A particle in a wavy disc with the harmonics 1 and 2

A hard wall follows (0.8ρ cos t, ρ sin t), with ρ = 1 + 0.4 cos t + 0.15 cos 2t. Bound the lowest eigenvalue λ of the continuum −∇² inside.

Bounds, including those on the sums u and v, are rounded outwards (lower ones down, upper ones up). Percentages come from the printed bounds.

The area is 0.873π, so Faber–Krahn gives λ ≥ 6.624. In polar coordinates, these two sums solve −∇²ψ = k²ψ exactly, for k = 2.55 and 2.64:

u = J₀(2.55r) + J₁(2.55r) cos θ + 0.27 J₂(2.55r) cos 2θ − 0.28 J₃(2.55r) cos 3θ
v = J₀(2.64r) + J₁(2.64r) cos θ + 0.33 J₂(2.64r) cos 2θ − 0.27 J₃(2.64r) cos 3θ

Along the part of the wall that symmetry doesn't repeat, with each term rounded to four decimals and left out if that gives zero:

t | r, θ | u on the wall | v on the wall
0° | 1.240, 0.0° | −0.3100 + 0.2765 + 0.1309 − 0.0943 = 0.0031 | −0.3383 + 0.2315 + 0.1583 − 0.0958 = −0.0443
15° | 1.236, 18.5° | −0.3069 + 0.2664 + 0.1046 − 0.0531 = 0.0110 | −0.3356 + 0.2239 + 0.1266 − 0.0539 = −0.0390
30° | 1.214, 35.8° | −0.2911 + 0.2450 + 0.0414 + 0.0274 = 0.0227 | −0.3218 + 0.2099 + 0.0502 + 0.0279 = −0.0338
45° | 1.162, 51.3° | −0.2470 + 0.2205 − 0.0288 + 0.0761 = 0.0208 | −0.2819 + 0.1960 − 0.0352 + 0.0779 = −0.0432
60° | 1.073, 65.2° | −0.1584 + 0.1804 − 0.0828 + 0.0704 = 0.0096 | −0.1985 + 0.1671 − 0.1027 + 0.0725 = −0.0616
75° | 0.962, 77.9° | −0.0246 + 0.1066 − 0.1082 + 0.0344 = 0.0082 | −0.0677 + 0.1021 − 0.1359 + 0.0358 = −0.0657
90° | 0.850, 90.0° | 0.1285 − 0.1049 = 0.0236 | 0.0860 − 0.1332 = −0.0472
105° | 0.757, 102.1° | 0.2638 − 0.1216 − 0.0830 − 0.0196 = 0.0396 | 0.2244 − 0.1209 − 0.1062 − 0.0206 = −0.0233
120° | 0.692, 114.8° | 0.3611 − 0.2435 − 0.0520 − 0.0253 = 0.0403 | 0.3250 − 0.2440 − 0.0668 − 0.0266 = −0.0124
135° | 0.649, 128.7° | 0.4233 − 0.3591 − 0.0161 − 0.0200 = 0.0281 | 0.3896 − 0.3614 − 0.0207 − 0.0211 = −0.0136
150° | 0.623, 144.2° | 0.4626 − 0.4611 + 0.0216 − 0.0060 = 0.0171 | 0.4306 − 0.4653 + 0.0278 − 0.0063 = −0.0132
165° | 0.606, 161.5° | 0.4865 − 0.5346 + 0.0524 + 0.0105 = 0.0148 | 0.4556 − 0.5404 + 0.0677 + 0.0111 = −0.0060
180° | 0.600, 180.0° | 0.4950 − 0.5620 + 0.0647 + 0.0180 = 0.0157 | 0.4645 − 0.5683 + 0.0835 + 0.0191 = −0.0012

A fine grid with a bound on the second derivative proves u ≥ 0.0031 and v ≤ −0.0011 on the whole wall. As v(0) = 1, a nodal domain of v lies inside, so λ ≤ 2.64² = 6.9696. If u were negative somewhere inside, that nodal domain would have the level 2.55², and so by Faber–Krahn an area of at least 0.8893π. The area 0.873π is too small. So u is positive, and by Barta λ ≥ 2.55² = 6.5025, which falls short of the first bound. Linear programs for the coefficients, which must leave a margin for the gaps in the grid, give:

highest order | lower | upper | gap/upper | time
0 | 3.76 | none found | – | 0.2 s
1 | 6.09 | 8.01 | 24% | 0.3 s
2 | 6.17 | 7.16 | 14% | 0.4 s
4 | 6.623 | 6.706 | 1.2% | 0.5 s
7 | 6.651 | 6.679 | 0.42% | 0.8 s
11 | 6.6619 | 6.6676 | 0.085% | 1.1 s
17 | 6.6631 | 6.6664 | 0.050% | 1.7 s

The best lower bound, 6.6631, beats Faber–Krahn by 0.59%.